Delsarte–Yudin and Cohn–Woo three-point bounds for 13 particles on the sphere S⁵ with the Gaussian core exp(−2.5r²)

N = 13 classical particles lie on the unit sphere in ℝ⁶, and r is the chord between two. The energy E sums exp(−2.5r²) over all 78 pairs, and E₀ is its minimum.

Bounds are rounded outwards (lower ones down, upper ones up). The percentages that pairs and triples leave or close come from the printed bounds, and shares of the slack are rounded so that they add up.

With t = x·y = 1 − r²/2, a pair has f(t) = exp(5t − 5). The zonal polynomials of S⁵ are P₁ = t, P₂ = (6t² − 1)/5, P₃ = (8t³ − 3t)/5, P₄ = (80t⁴ − 48t² + 3)/35, … By the addition theorem, each structure factor S_k = 1 + (2/13) Σ_pairs P_k(t) is a sum of squares. For h = Σ c_k P_k,
E = 84.5 c₀ − 6.5 h(1) + Σ_pairs (f − h) + 6.5 Σ_(k≥1) c_k S_k,
so E₀ ≥ 84.5 c₀ − 6.5 h(1) if h ≤ f and c₁, c₂, … ≥ 0.

Where should h touch f? The uniform moments are ⟨t^j⟩ = 0, 1/6, 0, 1/16, … If S₁ to S_m vanished, a particle's 12 partners would have Σ t^j = 13⟨t^j⟩ − 1 = −1, 7/6, −1, −3/16, … up to j = m. Rule m, the Gauss or Radau quadrature for these sums, puts w partners at each root t of a polynomial. As f's derivatives are nonnegative, its Hermite interpolant there is an h ≤ f. Each has c_k ≥ 0, and proves E₀ ≥ 6.5 Σ w f. The last column is the rule's own 1 + Σ w P_(m+1)(t), which no real configuration can make negative. All entries are calculated from the unrounded t and w.
m | polynomial | t (w) | f(t) | lower bound | S_(m+1)
1 | 12t + 1 | −1/12 (12) | 0.004442 | 0.346 | −1.3
2 | (t + 1)(66t − 1) | −1 (1.16), 0.015 (10.84) | 4.540×10⁻⁵, 0.007268 | 0.5122 | −0.26
3 | 36t² + 30t − 1 | −0.865 (1.54), 0.032 (10.46) | 8.898×10⁻⁵, 0.007911 | 0.5385 | 2.4
At m = 4, the rule has a root outside (−1, 1). Rule 3 has S₅ = 0.86, S₆ = 0.61, S₇ = 0.94, S₈ = 1.2, S₉ = 1.2, and nothing negative up to k = 16, so by duality those degrees add nothing.

For an explicit h of degree 3, round the nodes to −0.9, −0.9, 0, 0 (doubled where h is tangent). Calculated unrounded and shown to 6 decimals, f's divided differences are
order 0: 0.000075, 0.000075, 0.006738, 0.006738
order 1: 0.000374, 0.007403, 0.03369
order 2: 0.00781, 0.029207
order 3: 0.023774
h = 0.000075 + 0.000374(t + 0.9) + 0.00781(t + 0.9)² + 0.023774(t + 0.9)²t
= 0.006738 + 0.03369t + 0.050604t² + 0.023774t³
= 0.015172 + 0.042605 P₁ + 0.04217 P₂ + 0.014859 P₃.
Here f − h = (t + 0.9)²t² f⁽⁴⁾(ξ)/24 ≥ 0, h(1) = 0.114806 and E₀ ≥ 0.535.

Could real particles follow rule 3? Call its shells A, B. The polynomials ℓ_a = Σ ℓ_ak P_k that are 1 on shell a and 0 on the others are 0.0358 − 1.1142 P₁, 0.9642 + 1.1142 P₁. Sums of their products would be uniform averages, so a pair in shell c, at t, would carry 13 Σ ℓ_ak ℓ_bk P_k(t)/n_k − ℓ_a(1)δ_bc − ℓ_b(1)δ_ac triangles with the other sides a and b, where n_k = 1, 6 counts harmonics. The table uses the unrounded t and ℓ.
ab on c | Gram determinant | count
AA on A | −2.543 | −0.154
AB on A | −0.451 | 0.698
BB on A | 0.247 | 9.759
AA on B | −0.451 | 0.103
AB on B | 0.247 | 1.44
BB on B | 0.997 | 8.016
The count is negative for AA on A. The count is positive, although a negative determinant forbids the triangle, for AB on A and AA on B. About one particle, each of its B partners would see others at azimuthal cosines −0.867 (×1.44), 0.031 (×8.016), so (from the unrounded values) their structure factors on S⁴ would start 0, 0, 0.11, 2.41, 0.98, 0.37.

For three distinct particles x, y, z let u = x·y, v = x·z, p = y·z − uv and q = (1 − u²)(1 − v²). The zonal polynomials of the azimuths about x become Q₀ = 1, Q₁ = p, Q₂ = (5p² − q)/4, Q₃ = (7p³ − 3pq)/4, Q₄ = (21p⁴ − 14p²q + q²)/8, Q₅ = (33p⁵ − 30p³q + 5pq²)/8, … Averaged over triples, M_k[i, j] = 11⟨u^i v^j Q_k⟩ + ⟨u^(i+j) (1 − u²)^k⟩ is positive semidefinite, by the same addition theorem, and the Gram determinant requires q ≥ p². A semidefinite program adds this up to total degree D, and interval arithmetic verifies its bound.
D | moments | nearest shells t (w) with w > 0.06, uncertified | lower bound | seconds
6 | 22 | −1 (0.7), −0.7 (1), 0.02 (9.8), 0.22 (0.5) | 0.5542 | 0.2
8 | 40 | −1 (0.3), −0.86 (1.1), −0.17 (2.2), 0.07 (8.4) | 0.5705 | 0.3
10 | 66 | −1 (0.7), −0.81 (0.5), −0.45 (0.5), −0.04 (6.4), 0.13 (4) | 0.5744 | 0.3
12 | 101 | …, −0.93 (0.3), −0.67 (0.5), −0.23 (1), 0.01 (7.8), 0.19 (1.8) | 0.5769 | 1.7
14 | 146 | …, −0.72 (0.4), −0.44 (0.3), −0.06 (5), 0.08 (4.6), 0.21 (0.8) | 0.5775 | 2.7
16 | 203 | −1 (0.7), −0.74 (0.7), −0.17 (1.4), 0.01 (7), 0.15 (2.2) | 0.5778 | 8.5
At D = 14 and 16 the partners aren't all resolved into sharp shells. Each t is a group's mean, and the rms spread about the means is 0.03 and 0.06.

The best of 1000 numerical descents has, numerically, 4 kinds of site (8 + 2 + 2 + 1). Its pairs lie at t = −1.000 (×4), −0.849 (×1), −0.805 (×2), −0.729 (×2), −0.111 (×8), −0.053 (×8), −0.014 (×12), 0.013 (×8), 0.014 (×12), 0.060 (×8), 0.090 (×8), 0.275 (×2), 0.287 (×2), 0.295 (×1), where f = 4.548×10⁻⁵, 9.653×10⁻⁵, 0.0001205, 0.0001761, 0.003865, 0.005175, 0.006292, 0.007190, 0.007228, 0.009092, 0.01058, 0.02660, 0.02827, 0.02948 (at the unrounded t). Its verified energy gives 0.5778 ≤ E₀ ≤ 0.5896. Pairs alone leave 8.7% of the upper bound. Triples close 30.7% of that at D = 6, 62.6% at D = 8, 70.3% at D = 10, 75.1% at D = 12, 76.3% at D = 14 and 76.9% at D = 16, leaving 2.0%.

At D = 8 the gain over pairs (uncertified) falls to 70% without M₀, 39% without M₁ and 76% without M₂. It stays above 95% without any one of q ≥ p², M₃ and M₄. At D = 16, S₁ to S₅ are 0.00014, 0.0077, 0.059, 2.5, 0.41 in the relaxed optimum and 0.00015, 0.021, 0.045, 2.5, 0.44 in the trial. On the trial, the certificate's slack comes from M₂ (53%), penalized triangles (25%), M₁ (9%), M₃ (8%) and smaller terms (5%).